Ground-state bootstrap of a soft mode with three components

On the whole of ℝ³, with ħ = 1, H = ½(p_x² + p_y² + p_z²) + V and
  V = −0.5(x² + y² + z²) + 0.1(x² + y² + z²)² − 2(x + y + z).
Bound the ground energy E₀ on both sides.

Bounds, including derived ones, are rounded outwards (lower ones down, upper ones up). Widths, growth factors and percentages come from the printed numbers, and keep two significant digits.

Expanded, V = 0.1x⁴ + 0.2x²y² + 0.2x²z² + 0.1y⁴ + 0.2y²z² + 0.1z⁴ − 0.5x² − 0.5y² − 0.5z² − 2x − 2y − 2z. The ground state is invariant under (y, z) → (z, y) and (x, y) → (y, x). The partial derivatives of V are
  V_x = 0.4x³ + 0.4xy² + 0.4xz² − x − 2
  V_y = 0.4x²y + 0.4y³ + 0.4yz² − y − 2
  V_z = 0.4x²z + 0.4y²z + 0.4z³ − z − 2
Stationarity, ⟨[H, O]⟩ = 0, gives
  O = xp_x: ⟨p_x²⟩ = 0.4⟨x⁴⟩ + 0.4⟨x²y²⟩ + 0.4⟨x²z²⟩ − ⟨x²⟩ − 2⟨x⟩
  O = p_x: 0.4⟨x³⟩ + 0.4⟨xy²⟩ + 0.4⟨xz²⟩ − ⟨x⟩ − 2 = 0
So E₀ = ⟨ε⟩, with ε = 0.3x⁴ + 0.6x²y² + 0.6x²z² + 0.3y⁴ + 0.6y²z² + 0.3z⁴ − x² − y² − z² − 3x − 3y − 3z.

Every state has ⟨O†O⟩ ≥ 0, and the ground state also has ⟨O†[H, O]⟩ ≥ 0, as O cannot lower its energy. For O = ∂_x + W, with a polynomial W, these are ⟨P⟩ ≥ 0 and ⟨N⟩ ≥ 0, where
  P = xV_x + W² − W_x, N = ½V_xx − 2WV_x + 0.5|∇W|², and likewise in the other variables.

From below:
  O = ∂_x − 2.1 + 0.99x − 0.19y − 0.19z + 0.22x² + 0.22y² + 0.22z²: P₁ = 0.4484x⁴ + 0.4968x²y² + 0.4968x²z² + 0.0484y⁴ + 0.0968y²z² + 0.0484z⁴ + 0.4356x³ − 0.0836x²y − 0.0836x²z + 0.4356xy² + 0.4356xz² − 0.0836y³ − 0.0836y²z − 0.0836yz² − 0.0836z³ − 0.9439x² − 0.3762xy − 0.3762xz − 0.8879y² + 0.0722yz − 0.8879z² − 6.598x + 0.798y + 0.798z + 3.42
  O = ∂_y − 2.1 − 0.19x + 0.99y − 0.19z + 0.22x² + 0.22y² + 0.22z²: P₂ = 0.0484x⁴ + 0.4968x²y² + 0.0968x²z² + 0.4484y⁴ + 0.4968y²z² + 0.0484z⁴ − 0.0836x³ + 0.4356x²y − 0.0836x²z − 0.0836xy² − 0.0836xz² + 0.4356y³ − 0.0836y²z + 0.4356yz² − 0.0836z³ − 0.8879x² − 0.3762xy + 0.0722xz − 0.9439y² − 0.3762yz − 0.8879z² + 0.798x − 6.598y + 0.798z + 3.42
  O = ∂_z − 2.1 − 0.19x − 0.19y + 0.99z + 0.22x² + 0.22y² + 0.22z²: P₃ = 0.0484x⁴ + 0.0968x²y² + 0.4968x²z² + 0.0484y⁴ + 0.4968y²z² + 0.4484z⁴ − 0.0836x³ − 0.0836x²y + 0.4356x²z − 0.0836xy² − 0.0836xz² − 0.0836y³ + 0.4356y²z − 0.0836yz² + 0.4356z³ − 0.8879x² + 0.0722xy − 0.3762xz − 0.8879y² − 0.3762yz − 0.9439z² + 0.798x + 0.798y − 6.598z + 3.42
  ε − 0.5P₁ − 0.5P₂ − 0.5P₃ = 0.0274x⁴ + 0.0548x²y² + 0.0548x²z² + 0.0274y⁴ + 0.0548y²z² + 0.0274z⁴ − 0.1342x³ − 0.1342x²y − 0.1342x²z − 0.1342xy² − 0.1342xz² − 0.1342y³ − 0.1342y²z − 0.1342yz² − 0.1342z³ + 0.35985x² + 0.3401xy + 0.3401xz + 0.35985y² + 0.3401yz + 0.35985z² − 0.499x − 0.499y − 0.499z − 5.13
This equals −5.512 + vᵀGv, where the positive pivots of G's Gaussian elimination show that it is a sum of squares:
  v = (x² + y² + z², z, y, x, 1), G = [0.0274, −0.0671, −0.0671, −0.0671, 0.0947; −0.0671, 0.17045, 0.17005, 0.17005, −0.2495; −0.0671, 0.17005, 0.17045, 0.17005, −0.2495; −0.0671, 0.17005, 0.17005, 0.17045, −0.2495; 0.0947, −0.2495, −0.2495, −0.2495, 0.382], pivots ≈ 0.027, 0.0061, 7.7×10⁻⁴, 5.9×10⁻⁴, 0.0019
Hence E₀ ≥ −5.512.

From above:
  O = ∂_x + 1.6x + 0.26y + 0.26z + 0.04xy + 0.04xz − 0.04y² − 0.04z²: N₄ = −0.032x⁴y − 0.032x⁴z + 0.032x³y² + 0.032x³z² − 0.032x²y³ − 0.032x²y²z − 0.032x²yz² − 0.032x²z³ + 0.032xy⁴ + 0.064xy²z² + 0.032xz⁴ − 1.28x⁴ − 0.208x³y − 0.208x³z − 1.28x²y² − 1.28x²z² − 0.208xy³ − 0.208xy²z − 0.208xyz² − 0.208xz³ + 0.08x²y + 0.08x²z − 0.08xy² − 0.08xz² + 3.8016x² + 0.6768xy + 0.6768xz + 0.044y² + 0.0016yz + 0.044z² + 6.4208x + 1.0832y + 1.0832z + 0.8476
  O = ∂_y + 0.26x + 1.6y + 0.26z − 0.04x² + 0.04xy + 0.04yz − 0.04z²: N₅ = 0.032x⁴y − 0.032x³y² + 0.032x²y³ − 0.032x²y²z + 0.064x²yz² − 0.032xy⁴ − 0.032xy²z² − 0.032y⁴z + 0.032y³z² − 0.032y²z³ + 0.032yz⁴ − 0.208x³y − 1.28x²y² − 0.208x²yz − 0.208xy³ − 0.208xyz² − 1.28y⁴ − 0.208y³z − 1.28y²z² − 0.208yz³ − 0.08x²y + 0.08xy² + 0.08y²z − 0.08yz² + 0.044x² + 0.6768xy + 0.0016xz + 3.8016y² + 0.6768yz + 0.044z² + 1.0832x + 6.4208y + 1.0832z + 0.8476
  O = ∂_z + 0.26x + 0.26y + 1.6z − 0.04x² + 0.04xz − 0.04y² + 0.04yz: N₆ = 0.032x⁴z − 0.032x³z² + 0.064x²y²z − 0.032x²yz² + 0.032x²z³ − 0.032xy²z² − 0.032xz⁴ + 0.032y⁴z − 0.032y³z² + 0.032y²z³ − 0.032yz⁴ − 0.208x³z − 0.208x²yz − 1.28x²z² − 0.208xy²z − 0.208xz³ − 0.208y³z − 1.28y²z² − 0.208yz³ − 1.28z⁴ − 0.08x²z + 0.08xz² − 0.08y²z + 0.08yz² + 0.044x² + 0.0016xy + 0.6768xz + 0.044y² + 0.6768yz + 3.8016z² + 1.0832x + 1.0832y + 6.4208z + 0.8476
  −ε − 0.349N₄ − 0.349N₅ − 0.349N₆ − 1.25V_x − 1.25V_y − 1.25V_z = 0.14672x⁴ + 0.145184x³y + 0.145184x³z + 0.29344x²y² + 0.145184x²yz + 0.29344x²z² + 0.145184xy³ + 0.145184xy²z + 0.145184xyz² + 0.145184xz³ + 0.14672y⁴ + 0.145184y³z + 0.29344y²z² + 0.145184yz³ + 0.14672z⁴ − 0.5x³ − 0.5x²y − 0.5x²z − 0.5xy² − 0.5xz² − 0.5y³ − 0.5y²z − 0.5yz² − 0.5z³ − 0.3574704x² − 0.4729648xy − 0.4729648xz − 0.3574704y² − 0.4729648yz − 0.3574704z² + 1.2530672x + 1.2530672y + 1.2530672z + 6.6125628
This is 4.7 plus a sum of squares, whose exact Gram matrix has size 10.
Hence E₀ ≤ −4.7.

Give weight 1 to x, y and z and weight 2 to each momentum. Both conditions, for all O up to a total weight, and stationarity, for products of two such O, form a semidefinite program in the moments. Its least and greatest ⟨H⟩ bound E₀, and its duals are checked exactly. The width between the bounds is relative to the zero-point energy, E₀ − min V ≈ 2.43.

constraints | free moments | lower | upper | width | seconds
⟨V⟩ with position moments only | 10 | −7.8854 | none | — | 0.02
weight 2, without ⟨O†[H, O]⟩ ≥ 0 | 9 | −5.502 | none | — | 0.03
weight 2 (13 operators) | 12 | −5.502 | −5.29 | 0.087 | 0.05
weight 3 (32 operators) | 31 | −5.45575 | −5.45450 | 5.1×10⁻⁴ | 0.2
weight 4 (71 operators) | 58 | −5.45541419 | −5.4554124 | 7.4×10⁻⁷ | 2
weight 5 (140 operators) | 114 | −5.45541359 | −5.45541357 | 8.2×10⁻⁹ | 27

Trial states give E₀ ≤ −5.33 (Hartree product) and E₀ ≤ −5.45541358 (24 oscillator states a variable). The bootstrap's upper bound passes the first at weight 3.

With constraints left out at weight 3, each bound's distance from the opposite end of the best interval, [−5.45541359, −5.45541358], grows by the factor in brackets:

restriction | lower | upper
momenta appear in no product | −5.4576 (×6.5) | −5.33 (×140)
no O above weight 2 mixes variables | −5.4632 (×23) | −5.435 (×22)
⟨O†O⟩ only without momenta | −6.25 (×2400) | −5.440 (×17)
⟨O†[H, O]⟩ ≥ 0 only to weight 2, stationarity kept | −5.502 (×140) | −5.29 (×180)
⟨O†O⟩ only to weight 2 | −5.4647 (×28) | −5.437 (×20)

The same constraints bound other means. The further columns are uncertified.

mean of | certified at weight 3 | a loose optimum at weight 2, without ⟨O†[H, O]⟩ ≥ 0 | Hartree product state
x | [1.28453, 1.28475] | 1.28 | 1.28
x² | [1.99106, 1.99135] | 1.99 | 1.94
xy | [1.59155, 1.59196] | 1.57 | 1.64
x⁴ | [6.284, 6.296] | 6.40 | 5.79
p_x² | [0.80820, 0.80879] | 0.78 | 0.83

O = y − z − 0.05xy + 0.05xz − 0.07y² + 0.07z² − 0.01x²y + 0.01x²z has zero mean, ⟨O[H, O]⟩ ≤ 0.5515 and ⟨O²⟩ ≥ 0.4436, so E₁ − E₀ ≤ 1.244 (diagonalization gives 1.240). A Gaussian with variances 0.29, 0.29 and 0.29, centred at (1.3, 1.3, 1.3), gives E₀ ≤ −5.309, above the best upper bound by 6.0% of the zero-point energy. The harmonic approximation min V + ½Σω, with min V ≈ −7.88538 and ω ≈ 1.1878, 1.1878, 2.4966, gives −5.44928, which is provably too high.